19 free fermions in a dodecomino

· A · · ·
· B C D E
F G H I ·
J K · L ·

A to L are unit squares. Spinless fermions fill the lowest 19 levels λₙ of the continuum −∇² in their union, which has hard walls. Bound each level and the total energy. Which level is sin πx sin πy?

Bounds are rounded outwards (lower ones down, upper ones up). Gaps and percentages come from the printed bounds.

With area 12, the Li–Yau bound on the sum is 2π×19²/12 ≥ 189.0. Cutting the region into rectangles, and freeing each side that isn't entirely wall, lowers every level. A rectangle's levels are π² times the sum of (half-waves/length)² along x and y:

piece | size | hard on | levels/π²
AB | 1×2 | left, top | (1/2)² + (1/4)² = 5/16; (1/2)² + (3/4)² = 13/16; (1/2)² + (5/4)² = 29/16; too high: (3/2)² + (1/4)² = 37/16
CH | 1×2 | bottom, top | 0 + (1/2)² = 1/4; 0 + 1 = 1; 1 + (1/2)² = 5/4; 1 + 1 = 2; too high: 0 + (3/2)² = 9/4
DE | 2×1 | right, top | (1/4)² + (1/2)² = 5/16; (3/4)² + (1/2)² = 13/16; (5/4)² + (1/2)² = 29/16; too high: (1/4)² + (3/2)² = 37/16
FGJK | 2×2 | left, bottom | (1/4)² + (1/4)² = 1/8; (1/4)² + (3/4)² = 5/8; (3/4)² + (1/4)² = 5/8; (3/4)² + (3/4)² = 9/8; (1/4)² + (5/4)² = 13/8; (5/4)² + (1/4)² = 13/8; too high: (3/4)² + (5/4)² = 17/8
IL | 1×2 | right, bottom | (1/2)² + (1/4)² = 5/16; (1/2)² + (3/4)² = 13/16; (1/2)² + (5/4)² = 29/16; too high: (3/2)² + (1/4)² = 37/16

Hard partitions raise every level:

piece | size | levels/π²
AB | 1×2 | 1 + (1/2)² = 5/4; 1 + 1 = 2; 1 + (3/2)² = 13/4; too high: 2² + (1/2)² = 17/4
CDHI, FGJK | 2×2 | (1/2)² + (1/2)² = 1/2; (1/2)² + 1 = 5/4; 1 + (1/2)² = 5/4; 1 + 1 = 2; (1/2)² + (3/2)² = 5/2; (3/2)² + (1/2)² = 5/2; 1 + (3/2)² = 13/4; (3/2)² + 1 = 13/4; too high: (1/2)² + 2² = 17/4
E, L | 1×1 | 1 + 1 = 2; too high: 1 + 2² = 5

Crouzeix–Raviart levels μₙ on triangles of diameter at most h give 1/λₙ ≤ 1/μₙ + (0.1893h)² (Liu). This proves λ₂₁ ≥ 30, which lets the Lehmann–Goerisch method turn 20 piecewise polynomial Ritz functions into lower bounds. Level by level, there are four lower bounds and two upper ones:

n | ≥ cut | ≥ enclosing 5×4 box | ≥ Liu | ≥ Lehmann | ≤ Ritz | ≤ partitioned
1 | 1.23 | 1.01 | 3.02 | 3.04117 | 3.04119 | 4.94
2 | 2.46 | 2.19 | 4.51 | 4.54154 | 4.54156 | 4.94
3 | 3.08 | 2.86 | 6.35 | 6.38533 | 6.38535 | 12.34
4 | 3.08 | 4.04 | 9.38 | 9.46050 | 9.46054 | 12.34
5 | 3.08 | 4.16 | 10.25 | 10.32923 | 10.32926 | 12.34
6 | 6.16 | 5.94 | 10.46 | 10.55457 | 10.55461 | 12.34
7 | 6.16 | 6.02 | 12.01 | 12.09210 | 12.09213 | 12.34
8 | 8.01 | 6.93 | 13.56 | 13.64938 | 13.64940 | 19.74
9 | 8.01 | 7.13 | 14.01 | 14.10379 | 14.10381 | 19.74
10 | 8.01 | 8.78 | 15.43 | 15.54166 | 15.54168 | 19.74
11 | 9.86 | 9.10 | 16.81 | 16.92002 | 16.92004 | 19.74
12 | 11.10 | 10.26 | 19.16 | 19.37135 | 19.37144 | 19.74
13 | 12.33 | 10.48 | 19.60 | 19.73920 | 19.73921 | 24.68
14 | 16.03 | 11.44 | 21.08 | 21.32835 | 21.32845 | 24.68
15 | 16.03 | 11.86 | 22.44 | 22.67081 | 22.67093 | 24.68
16 | 17.88 | 12.33 | 22.92 | 23.18650 | 23.18664 | 24.68
17 | 17.88 | 13.42 | 25.03 | 25.34471 | 25.34504 | 32.08
18 | 17.88 | 14.82 | 25.71 | 25.99205 | 25.99248 | 32.08
19 | 19.73 | 15.42 | 26.93 | 27.24519 | 27.24598 | 32.08

Below, bracketing sums the cut and partitioned columns, and the finer Liu row and the last row sum theirs. The other rows are separate runs. Rows with a polynomial degree use Lehmann–Goerisch and Ritz, on meshes that are plain or graded towards the re-entrant corners. Liu's totals are compared with the last upper bound.

method | size | total ≥ | total ≤ | gap/upper | time
bracketing | 5 and 5 pieces | 188 | 366 | 49% | –
Liu, h = 0.35 | 536 edges | 266.1 | – | 12% | 80 ms
Liu, h = 0.088 | 9056 edges | 298.6 | – | 0.96% | 1.3 s
degree 2 | 153 functions | no bound, as Ritz value 20 is 31.17 | 314.4 | – | 9 ms
degree 3 | 373 functions | 295.4 | 302.4 | 2.3% | 30 ms
degree 3, graded | 883 functions | 299.8 | 301.9 | 0.70% | 60 ms
degree 5, graded | 4001 functions | 301.4974 | 301.4998 | 0.00080% | 0.3 s

The function sin πx sin πy vanishes on every grid line, so 2π² = 19.739… is an exact level. Only the enclosure of λ₁₃ contains it, so it is that level, and simple. It has 12 nodal domains, where Courant's theorem allows 13.